The total spin of the ground state of a Heisenberg magnet on a graph of seven sites and ten bonds

Site i has spin sᵢ and spin vector Sᵢ (ħ = 1). How large can the total spin of a ground state be, and how much does a larger spin cost?
  (a) H = S₁·S₂ + S₂·S₃ + S₂·S₄ + S₃·S₅ + S₄·S₅ + S₄·S₆ + S₄·S₇ + S₅·S₆ + S₅·S₇ + S₆·S₇, with all spins 1/2
  (b) H = 3S₁·S₂ + 3S₂·S₃ + 3S₂·S₄ − S₃·S₅ + 2S₄·S₅ + 3S₄·S₆ − S₄·S₇ − S₅·S₆ + 2S₅·S₇ + 2S₆·S₇, with all spins 1/2

Bounds are rounded outwards (lower ones down, upper ones up). Percentages come from the rounded numbers as printed.

(a) First take −2a + 2b + c, where a = (1,2)(3,5)(6,7), b = (2,3)(4,5)(6,7), c = (1,5)(3,4)(6,7) are products of singlets (↑↓ − ↓↑)/√2, with the free spin up. Between two of them, Sᵢ·Sⱼ is −3/4 or 3/4 times the overlap if their bonds link i to j in an odd or even number of steps, and otherwise 0. So
  ⟨a|H|a⟩ = (3/4)(−1 − 1 − 1) = −9/4
  ⟨a|b⟩ = −1/4, ⟨a|H|b⟩ = (−3/16)(−1 − 1 − 1 − 1 − 1 − 1) = 9/8
  ⟨a|c⟩ = 1/4, ⟨a|H|c⟩ = (3/16)(−1 − 1 + 1 − 1 + 1 − 1) = −3/8
  ⟨b|H|b⟩ = (3/4)(−1 − 1 − 1) = −9/4
  ⟨b|c⟩ = −1/4, ⟨b|H|c⟩ = (−3/16)(1 − 1 + 1 + 1 − 1 − 1) = 0
  ⟨c|H|c⟩ = (3/4)(−1) = −3/4
and ⟨H⟩ = [4·(−9/4) − 8·(9/8) − 4·(−3/8) + 4·(−9/4) − 3/4]/[4 − 8·(−1/4) − 4·(1/4) + 4 + 4·(−1/4) + 1] = −35/12 ≤ −2.9166.

If the spins of two groups of sites add up to p ≥ q, the scalar product of their spin vectors is at least −q(p + 1). Over all pairs of a group with total spin S, Σ Sᵢ·Sⱼ = [S(S+1) − Σ sᵢ(sᵢ+1)]/2. Two groups of sites whose spins add up to p and q have, at total spin S, a scalar product of at least [S(S+1) − p(p+1) − q(q+1)]/2. When a block's field μ equals one of its allowed values of S, S(S+1)/2 − μS is least there. A multiplet of spin 3/2 or more has a member with Σᵢ Sᵢᶻ ≥ 3/2. On it, write H as the sum of the left sides in
  (3/5)[S₁·S₂ − (S₁ + S₂)ᶻ] ≥ (3/5)[(2 − 2·(3/4))/2 − 1] = −9/20
  (2/5)S₂·S₄ ≥ −(2/5)·(1/2)·(3/2) = −3/10
  (3/5)[S₃·S₅ − (S₃ + S₅)ᶻ] ≥ −9/20
  (2/5)[S₂·(S₁ + S₃) − (3/2)(S₁ + S₂ + S₃)ᶻ] ≥ (2/5)[(15/4 − 3/4 − 2)/2 − 9/4] = −7/10
  (3/5)S₂·(S₃ + S₄) ≥ −(3/5)·(1/2)·2 = −3/5
  (2/5)S₅·(S₃ + S₄ + S₆ + S₇) ≥ −(2/5)·(1/2)·3 = −3/5
  (3/5)[S₄·S₅ + S₄·S₆ + S₄·S₇ + S₅·S₆ + S₅·S₇ + S₆·S₇ − (S₄ + S₅ + S₆ + S₇)ᶻ] ≥ (3/5)[(2 − 4·(3/4))/2 − 1] = −9/10
  (2/5)[S₄·S₆ + S₄·S₇ + S₆·S₇ − (3/2)(S₄ + S₆ + S₇)ᶻ] ≥ (2/5)[(15/4 − 3·(3/4))/2 − 9/4] = −3/5
  (6/5)Σᵢ Sᵢᶻ ≥ 9/5
The shared terms add up: 3/5 + 2/5 = 1 for S₁·S₂, S₃·S₅, S₄·S₆, S₄·S₇, S₆·S₇; −3/5 − (2/5)·(3/2) + 6/5 = 0 for S₁ᶻ, S₂ᶻ, S₃ᶻ, S₄ᶻ, S₆ᶻ, S₇ᶻ; 2/5 + 3/5 = 1 for S₂·S₄, S₂·S₃, S₄·S₅, S₅·S₆, S₅·S₇; −3/5 − 3/5 + 6/5 = 0 for S₅ᶻ. So its energy is at least −14/5 = −2.8.

Every ground state therefore has spin 1/2, and reaching spin 3/2 costs at least −14/5 + 35/12 = 7/60 ≥ 0.1166. Numerically (uncertified) the two energies are −2.952 and −2.097, so that is 14% of the true cost.

(b) First take 3a + 4b − 4c − 3d, where a = (1,2)(4,5)(6,7), b = (1,2)(4,6)(5,7), c = (2,3)(4,6)(5,7), d = (2,3)(4,5)(6,7). So
  ⟨a|H|a⟩ = (3/4)(−3 − 2 − 2) = −21/4
  ⟨a|b⟩ = 1/2, ⟨a|H|b⟩ = (3/8)(−3 − 2 − 3 − 1 − 1 − 2 − 2) = −21/4
  ⟨a|c⟩ = −1/4, ⟨a|H|c⟩ = (−3/16)(−3 − 3 − 2 − 3 − 1 − 1 − 2 − 2) = 51/16
  ⟨a|d⟩ = −1/2, ⟨a|H|d⟩ = (−3/8)(−3 − 3 − 2 − 2) = 15/4
  ⟨b|H|b⟩ = (3/4)(−3 − 3 − 2) = −6
  ⟨b|c⟩ = −1/2, ⟨b|H|c⟩ = (−3/8)(−3 − 3 − 3 − 2) = 33/8
  ⟨b|d⟩ = −1/4, ⟨b|H|d⟩ = (−3/16)(−3 − 3 − 2 − 3 − 1 − 1 − 2 − 2) = 51/16
  ⟨c|H|c⟩ = (3/4)(−3 − 3 − 2) = −6
  ⟨c|d⟩ = 1/2, ⟨c|H|d⟩ = (3/8)(−3 − 2 − 3 − 1 − 1 − 2 − 2) = −21/4
  ⟨d|H|d⟩ = (3/4)(−3 − 2 − 2) = −21/4
and ⟨H⟩ = [9·(−21/4) + 24·(−21/4) − 24·(51/16) − 18·(15/4) + 16·(−6) − 32·(33/8) − 24·(51/16) + 16·(−6) + 24·(−21/4) + 9·(−21/4)]/[9 + 24·(1/2) − 24·(−1/4) − 18·(−1/2) + 16 − 32·(−1/2) − 24·(−1/4) + 16 + 24·(1/2) + 9] = −297/37 ≤ −8.0270.

A multiplet of spin 3/2 or more has a member with Σᵢ Sᵢᶻ ≥ 3/2. On it, write H as the sum of the left sides in
  −S₃·S₅ ≥ −1/4
  −S₄·S₇ ≥ −1/4
  −S₅·S₆ ≥ −1/4
  (1/3)S₂·S₄ ≥ −(1/3)·(1/2)·(3/2) = −1/4
  (4/3)[S₂·(S₁ + S₃) − (3/2)(S₁ + S₂ + S₃)ᶻ] ≥ (4/3)[(15/4 − 3/4 − 2)/2 − 9/4] = −7/3
  (5/3)S₂·(S₁ + S₃ + S₄) ≥ −(5/3)·(1/2)·(5/2) = −25/12
  S₄·(S₂ + S₆) ≥ −(1/2)·2 = −1
  2[(S₄ + S₇)·(S₅ + S₆) − (S₄ + S₅ + S₆ + S₇)ᶻ] ≥ 2[(2 − 2·2)/2 − 1] = −4
  2Σᵢ Sᵢᶻ ≥ 3
Here 1/3 + 5/3 + 1 = 3 for S₂·S₄; 4/3 + 5/3 = 3 for S₁·S₂, S₂·S₃; −(4/3)·(3/2) + 2 = 0 for S₂ᶻ, S₁ᶻ, S₃ᶻ; 1 + 2 = 3 for S₄·S₆; −2 + 2 = 0 for S₄ᶻ, S₇ᶻ, S₅ᶻ, S₆ᶻ. So its energy is at least −89/12 ≥ −7.4167.

Every ground state therefore has spin 1/2, and reaching spin 3/2 costs at least −89/12 + 297/37 = 271/444 ≥ 0.6103. Numerically the two energies are −8.252 and −6.454, so that is 34% of the true cost.